Two-mode Dicke model of 20 + 1 qubits with a direct dipole coupling

Qubits with Pauli matrices X, Y, Z form groups of N = 20 and 1, and Σₛ sums over group s. They couple to two untruncated modes through q = a + a†, q′ = b + b† and yₛ = ΣₛXᵢ/√Nₛ. In units of a's quantum,
H = a†a + 4b†b + 0.75Σ₁Zᵢ + Σ₂Zᵢ + 0.5qy₁ + 0.5qy₂ − 0.3q′y₁ + 0.5q′y₂ − 0.1y₁y₂.
Enclose the ground energy E over all spin sectors, and ⟨q²⟩.

Bounds are rounded outwards (lower ones down, upper ones up), and product states' energies are rounded up. Gaps come from the printed numbers.

With |A|² = A†A, a†a = |a − a†|²/4 + q²/4 − 1/2, so the commuting coordinates x = (q, q′, y₁, y₂) have the potential xᵀKx/4, with K = [1, 0, 1, 1; 0, 4, −0.6, 1; 1, −0.6, 0, −0.2; 1, 1, −0.2, 0]. The qubits' splittings are Δ = 1.5, 2. If each group were an oscillator (Holstein–Primakoff), the squared frequencies would be the eigenvalues of diag(1, 4, 1.5, 2)(K + diag(0, 0, 1.5, 2)), so z⁴ − 23.25z³ + 117.47z² − 149.34z − 38.16 = 0 and z ≈ −0.217, 2.52, 4.15, 16.8. A negative root means that ⟨X⟩ = 0 is unstable at large N, so there is no estimate. A product state with ⟨X⟩ = 0.363, 0.805, and each mode in its best Gaussian state, gives E ≤ −16.176. Ritz's method on 15872 permutation-symmetric states about ⟨X⟩ = 0 gives E ≤ −16.436, a gain of C ≈ 0.260.

From below, subtract |A|²/4 for one operator A on each mode and each qubit, as if the ground state were a Gaussian in x.
For a: A = (a − a†) + 0.656q + 0.004q′ + 0.557y₁ + 0.56y₂. Its commutator leaves (0.656 − 1)/2 = −0.172.
For b: A = 2(b − b†) + 0.007q + 1.991q′ − 0.224y₁ + 0.367y₂. Its commutator leaves (3.982 − 4)/2 = −0.009.
For a qubit of group 1: A = −icY + 1.273(X − y₁/√20) + (0.62q − 0.124q′ + 1.115y₁ − 0.186y₂)/√20. Its own X has the weight 1.273 + (1.115 − 1.273)/20 = 1.2651, so c = 1.5/1.2651 ≈ 1.18568 makes the commutator supply 0.75Z. In the sum over the group, Σ(X − y/√N)² = N − y² and its cross terms cancel, so the group costs 20(c² + 1.273²)/4 ≤ 15.132.
For the single qubit: A = −icY + 0.43q + 0.141q′ − 0.128y₁ + 1.734y₂, with c = 2/1.734. Adding 1.869²(y₂² − 1)/4 = 0 makes its cost (c² + 1.869²)/4 ≤ 1.206.
Let W's rows be the linear forms in x that end each A. What is left of K is
K + diag(0, 0, 1.273², 1.869²) − WᵀW = [0.000315, −0.000311, −0.000084, −0.000229; −0.000311, 0.000646, 0.000064, −0.000495; −0.000084, 0.000064, 0.000495, −0.00037; −0.000229, −0.000495, −0.00037, 0.00352].
That is positive semidefinite, with the nonzero pivots 3.2e-4, 3.4e-4, 4.7e-4, 0.0013, so E ≥ −0.172 − 0.009 − 15.132 − 1.206 = −16.519.

With more digits, and with parts of W left out:
restriction | lower bound | gap/C | time
no x in the modes' A (adiabatic) | −18.679 | 8.6 | 20 ms
W diagonal | −18.124 | 6.5 | 20 ms
no q or q′ in the qubits' A | −16.862 | 1.6 | 20 ms
no y in the modes' A | −16.759 | 1.2 | 20 ms
no restriction | −16.517 | 0.31 | 20 ms

Re-optimized squares give H + 0.05q² ≥ −16.307 and H − 0.05q² ≥ −17.091. Subtracting E ≤ −16.436 and dividing shows 2.58 ≤ ⟨q²⟩ ≤ 13.1 in the ground state, where a's vacuum has 1.

With one thing changed, and C taken afresh in each row:
change | product state's ⟨X⟩ | its energy | oscillator estimate | E | gap/C
mode–qubit couplings × 0.25 | 0, 0 | −16.000000 | −16.019275 | [−16.019163, −16.019112] | 0.0027
× 0.5 | 0, 0 | −16.00000 | −16.07360 | [−16.07209, −16.07140] | 0.0097
× 0.75 | 0, 0 | −16.0000 | −16.1958 | [−16.1819, −16.1764] | 0.031
× 1.5 | 0.865, 0.984 | −21.581 | unstable | [−21.830, −21.631] | 4.0
× 2 | 0.957, 0.995 | −33.319 | unstable | [−33.491, −33.337] | 8.6
each N × 4 | 0.363, 0.805 | −64.707 | unstable | [−65.062, −64.889] | 0.95
each N × 20 | 0.363, 0.805 | −323.536 | unstable | [−323.895, −323.710] | 1.1